Moment hierarchy for the spin-1/2 XXZ model on the centred pyrochlore lattice, J = (1, 1), Δ = 0.5

Spins 1/2 with Pauli matrices X, Y, Z sit on the infinite centred pyrochlore lattice (an extra site inside every tetrahedron). Its 3D cell has six sites (A1 to A4, B1, B2), and A2(0,1,0) is A2 shifted by (0,1,0) cells. Each cell's 20 bonds form two symmetry classes:
class 1, J₁ = 1: A1–A2, A1–A2(0,1,0), A1–A3, A1–A3(1,0,0), A1–A4, A1–A4(0,0,−1), A2–A3, A2–A3(1,−1,0), A2–A4, A2–A4(0,−1,−1), A3–A4, A3–A4(−1,0,−1) (making a connected net)
class 2, J₂ = 1: A1–B1, A1–B2, A2–B1(0,−1,0), A2–B2, A3–B1(−1,0,0), A3–B2, A4–B1(0,0,1), A4–B2 (spokes, making a connected net)
H = Σ J (XᵢXⱼ + YᵢYⱼ + Δ ZᵢZⱼ) counts each bond once, with Δ = 0.5. Bound the ground-state energy per site, e.

Bounds and proved ranges are rounded outwards (lower ends down, upper ends up). Gaps and percentages come from the printed numbers.

Let t₁, t₂ be the means of ⟨XX + YY⟩ over each class and z₁, z₂ those of ⟨ZZ⟩ over each class. Then e = 2t₁ + (4/3)t₂ + z₁ + (2/3)z₂. Averaged over spin rotations about z, a bond has ⟨XX⟩ = ⟨YY⟩ = t/2. Squares give a first bound. Products are symmetrized, so that anticommuting strings cancel, and a string outside H is bounded by ±1.
Call A1 site 0 and A2, A3, A4, A2(0,1,0), A3(1,0,0), A4(0,0,−1), B1, B2 sites 1 to 8, with T₁ = X₀X₁+X₀X₂+X₀X₃+X₀X₄+X₀X₅+X₀X₆+Y₀Y₁+Y₀Y₂+Y₀Y₃+Y₀Y₄+Y₀Y₅+Y₀Y₆, T₂ = X₀X₇+X₀X₈+Y₀Y₇+Y₀Y₈, T₃ = Z₀Z₁+Z₀Z₂+Z₀Z₃+Z₀Z₄+Z₀Z₅+Z₀Z₆ and T₄ = Z₀Z₇+Z₀Z₈. For V = 4.49 + 0.66 T₁ + T₄,
  0 ≤ V² = 20.1601 + 5.9268 T₁ + 8.98 T₄ + 0.4356 T₁² + 1.32 T₁T₄ + T₄².
On average T₁ = 6t₁, T₄ = 2z₂, T₁² ≤ 48 + 12t₁ − 12z₁, T₁T₄ = 0 and T₄² ≤ 4, so 40.788 t₁ − 5.2272 z₁ + 17.96 z₂ ≥ −45.0689.
Call B1 site 0 and A1, A2(0,1,0), A3(1,0,0), A4(0,0,−1) sites 1 to 4, with T₁ = X₀X₁+X₀X₂+X₀X₃+X₀X₄+Y₀Y₁+Y₀Y₂+Y₀Y₃+Y₀Y₄ and T₂ = Z₀Z₁+Z₀Z₂+Z₀Z₃+Z₀Z₄. For V = 1.92 + T₁ + 0.77 T₂,
  0 ≤ V² = 3.6864 + 3.84 T₁ + 2.9568 T₂ + T₁² + 1.54 T₁T₂ + 0.5929 T₂².
On average T₁ = 4t₂, T₂ = 4z₂, T₁² = 8 + 12t₁ − 8z₂, T₁T₂ = −4t₂ and T₂² = 4 + 12z₁, so 12t₁ + 9.2 t₂ + 7.1148 z₁ + 3.8272 z₂ ≥ −14.058.
Multiplying by 0.006396 and 10/69 and adding gives e ≥ −2.32566 + R, with the remainder R = −0.00002 t₁ + 0.00231 z₁ − 0.00288 z₂ (rounded away from zero). Since t₁ ≤ 2, z₁ ≥ −1 and z₂ ≤ 1, R ≥ −0.00523. So e ≥ −2.3309.

Any state bounds e from above. These repeat a unit along the given cell vectors, perhaps with commuting or disjoint gates on top, so that interval arithmetic can evaluate them on the infinite lattice.
optimized unit | repeated by | e ≤
six unentangled spins | (1,0,0) (0,1,0) (0,0,1) | −0.8333
six spins with 20 commuting gates exp(−iθSᶻSᶻ), one a bond, in local axes | (1,0,0) (0,1,0) (0,0,1) | −1.3283
one 16-site and one 8-site cluster | (1,1,1) (1,0,2) (1,−1,−1) | −1.3183
one 16-site and one 8-site cluster joined by three 4-site and one 3-site gate | (1,0,0) (1,−1,1) (0,2,2) | −1.3852

The matrix ⟨P†Q⟩ over any list of operators is positive semidefinite in every state. A ground state averaged over symmetries keeps its energy, so entries can be equated under translations and 48 point operations, and many vanish or coincide by spin symmetries and time reversal. Optimizing over the remaining entries, or moments, is a semidefinite program, whose dual certificate is verified in interval arithmetic. Lists are centred on A1 and B1, with 1 included, and reach is the sum of an operator's sites' distances from the centre, in bonds. For example, with A1, A2, B1, A3 as sites 0 to 3, the matrix's real part includes
P \ Q | X₀ | X₁ | X₂ | iZ₀Y₂ | iZ₀Y₃
X₀ | 1 | (1/2)t₁ | (1/2)t₂ | (1/2)t₂ | (1/2)t₁
X₁ | (1/2)t₁ | 1 | ⟨X₁X₂⟩ | 0 | 0
X₂ | (1/2)t₂ | ⟨X₁X₂⟩ | 1 | −z₂ | 0
iZ₀Y₂ | (1/2)t₂ | 0 | −z₂ | 1 | ⟨X₁X₂⟩
iZ₀Y₃ | (1/2)t₁ | 0 | 0 | ⟨X₁X₂⟩ | 1

rung | operators added (how many at each centre) | moments | e ≥ | relative gap to −1.3852 | uncertified t₁, t₂, z₁, z₂ | seconds
1 | X, Y, Z to reach 1 (27+15); H's own bond strings to reach 1 (24+12) | 12 | −1.7152 | 24% | −0.36, −0.51, −0.15, −0.26 | <0.1
2 | X, Y, Z to reach 3 (297+207); H's own bond strings to reach 3 (132+78) | 387 | −1.7152 | 24% | −0.36, −0.51, −0.15, −0.26 | 0.5
3 | other Pauli strings on bonds to reach 2 (120+60) | 445 | −1.7043 | 23% | −0.34, −0.53, −0.14, −0.27 | 1
4 | products of spins two steps apart to reach 2 (360+144) | 1087 | −1.6972 | 23% | −0.33, −0.54, −0.13, −0.28 | 4
5 | other Pauli strings on bonds to reach 3 (264+156); three-spin products to reach 2 (756+162) | 2567 | −1.6659 | 20% | −0.35, −0.49, −0.15, −0.24 | 18
Three-spin products live on connected triples.

Starting from rung 4's −1.6972, each group of operators is either dropped or extended by one shell, and the extensions' gains were used to choose rung 5:
operators | e ≥ if dropped | next reach (how many) | moments | e ≥ if extended
X, Y, Z | −1.7073 | 4 (621+459) | 1241 | −1.6964
H's own bond strings | −1.6972 | 4 (240+150) | 1769 | −1.6972
other Pauli strings on bonds | −1.7061 | 3 (264+156) | 1411 | −1.6970
products of spins two steps apart | −1.7043 | not run | – | –
three-spin products | absent | 2 (756+162) | 2396 | −1.6764
Dropping X, Y, Z costs most, 0.0101 or 3.2% of that rung's gap. Of the extensions that were run, that of three-spin products gains most, 0.0208 or 6.7% of that rung's gap.

Rung 5 raises the −2.3309 worked out above to −1.6659, with a separate certificate that isn't printed. So −1.6659 ≤ e ≤ −1.3852, which is 0.5519 to 0.8326 below the unentangled state's −0.8333. Minimizing and maximizing a mean under rung 4 and e ≤ −1.3852 bounds it too.
symmetry-averaged mean | rung 5, uncertified | best trial state | proved range
t₁ | −0.352 | −0.242 | −0.525 to 0.022
t₂ | −0.489 | −0.483 | −0.803 to −0.050
z₁ | −0.152 | −0.102 | not run
z₂ | −0.236 | −0.232 | −0.525 to 0.075
XX on A1–B1(−1,0,0) (2 steps) | 0.038 | not run | −0.228 to 0.256
XX on A1–A2(1,0,0) (2 steps) | 0.030 | not run | −0.232 to 0.257
XX on A1–A1(1,−1,0) (3 steps) | −0.017 | not run | −0.404 to 0.664
XX on A1–B1(1,−1,0) (3 steps) | 0.010 | not run | not run
XX on A1–B1(1,−1,1) (4 steps) | 0.010 | not run | not run

At other values of Δ, rung 4 and a state with commuting gates, its repeating unit and angles chosen afresh for each row, give these bounds, beside the rung's uncertified means:
Δ | e ≥ | e ≤ | relative gap | t₁ | t₂ | z₁ | z₂ | XX on A1–B1(−1,0,0)
−0.1 | −1.3513 | −1.0676 | 27% | −0.34 | −0.54 | −0.11 | −0.21 | 0.04
0.1 | −1.4579 | −1.1510 | 27% | −0.33 | −0.55 | −0.11 | −0.25 | 0.04
0.3 | −1.5738 | −1.2384 | 27% | −0.33 | −0.54 | −0.12 | −0.27 | 0.05
0.7 | −1.8264 | −1.4201 | 29% | −0.32 | −0.54 | −0.14 | −0.28 | 0.04
0.9 | −1.9591 | −1.5133 | 29% | −0.31 | −0.55 | −0.15 | −0.28 | 0.04
1.3 | −2.2310 | −1.7343 | 29% | −0.30 | −0.56 | −0.16 | −0.27 | 0.03